Contact wells on a line

(a) A particle on the line has H = −d²/dx² − Σgᵢδ(x − xᵢ) (ħ²/2m = 1), with g = (1, −1) at the points 0, 1. Enclose the lowest energy E₀.
(b) As in (a), with g = (2, −1).
(c) As in (a), with g = (3, −1).

Bounds are rounded outwards (lower ones down, upper ones up). Gaps and percentages come from the rounded numbers as printed.

(a) At fixed values v on the wells, the least ∫(ψ′² + κ²ψ²) is κv·Mv. A stretch of length L adds coth κL to M's diagonal at both ends and −1/sinh κL between them, and a half-line adds 1. So E₀ ≥ −κ² exactly when κM − diag g ≥ 0, and as no off-diagonal entry is positive it is enough that κ(Mv)ᵢ ≥ gᵢvᵢ for one positive v. Rational e^κ makes M rational.

κ = ln(5/2) gives (coth, 1/sinh) = (29/21, 20/21) for L = 1. With v = (1, 1),
  (10/7) ln(5/2) ≥ 1, as (Mv)₁ = 50/21 − 20/21 = 10/7
  (10/7) ln(5/2) ≥ −1, as (Mv)₂ = −20/21 + 50/21 = 10/7
so E₀ ≥ −ln²(5/2) > −0.840.

κ = ln(3/2) gives (coth, 1/sinh) = (13/5, 12/5) for L = 1. With v = (5, 2),
  (66/5) ln(3/2) ≥ 5, as (Mv)₁ = 18 − 24/5 = 66/5
  −(24/5) ln(3/2) ≥ −2, as (Mv)₂ = −12 + 36/5 = −24/5
so E₀ ≥ −ln²(3/2) > −0.165.

κ = ln(7/5) gives (coth, 1/sinh) = (37/12, 35/12) for L = 1. Then v = (2, 1) has Mv = (21/4, −7/4), and κv·Mv = (21/2 − 7/4) ln(7/5) < 4 − 1 = Σgv². So E₀ ≤ −ln²(7/5) < −0.113.

So −0.165 ≤ E₀ ≤ −0.113, a gap of 41% of |E₀|. Numerically (uncertified) E₀ ≈ −0.1276. On the same scale the lower bounds −0.840 and −0.165 miss it by 558% and 29%, and the upper by 11%.

(b) κ = ln 4 gives (coth, 1/sinh) = (17/15, 8/15) for L = 1. With v = (1, 1),
  (8/5) ln 4 ≥ 2, as (Mv)₁ = 32/15 − 8/15 = 8/5
  (8/5) ln 4 ≥ −1, as (Mv)₂ = −8/15 + 32/15 = 8/5
so E₀ ≥ −ln²4 > −1.922.

κ = ln(8/3) gives (coth, 1/sinh) = (73/55, 48/55) for L = 1. With v = (7, 2),
  (160/11) ln(8/3) ≥ 14, as (Mv)₁ = 896/55 − 96/55 = 160/11
  −(16/11) ln(8/3) ≥ −2, as (Mv)₂ = −336/55 + 256/55 = −16/11
so E₀ ≥ −ln²(8/3) > −0.963.

κ = ln(5/2) gives (coth, 1/sinh) = (29/21, 20/21) for L = 1. Then v = (3, 1) has Mv = (130/21, −10/21), and κv·Mv = (130/7 − 10/21) ln(5/2) < 18 − 1 = Σgv². So E₀ ≤ −ln²(5/2) < −0.839.

So −0.963 ≤ E₀ ≤ −0.839, a gap of 14% of |E₀|. Numerically (uncertified) E₀ ≈ −0.8990. On the same scale the lower bounds −1.922 and −0.963 miss it by 114% and 7.1%, and the upper by 6.7%.

(c) κ = ln 6 gives (coth, 1/sinh) = (37/35, 12/35) for L = 1. With v = (1, 1),
  (12/7) ln 6 ≥ 3, as (Mv)₁ = 72/35 − 12/35 = 12/7
  (12/7) ln 6 ≥ −1, as (Mv)₂ = −12/35 + 72/35 = 12/7
so E₀ ≥ −ln²6 > −3.211.

κ = ln(9/2) gives (coth, 1/sinh) = (85/77, 36/77) for L = 1. With v = (5, 1),
  (774/77) ln(9/2) ≥ 15, as (Mv)₁ = 810/77 − 36/77 = 774/77
  −(18/77) ln(9/2) ≥ −1, as (Mv)₂ = −180/77 + 162/77 = −18/77
so E₀ ≥ −ln²(9/2) > −2.263.

κ = ln 4 gives (coth, 1/sinh) = (17/15, 8/15) for L = 1. Then v = (1, 0) has Mv = (32/15, −8/15), and κv·Mv = (32/15) ln 4 < 3 = Σgv². So E₀ ≤ −ln²4 < −1.921.

So −2.263 ≤ E₀ ≤ −1.921, a gap of 16% of |E₀|. Numerically (uncertified) E₀ ≈ −2.1916. On the same scale the lower bounds −3.211 and −2.263 miss it by 47% and 3.3%, and the upper by 12%.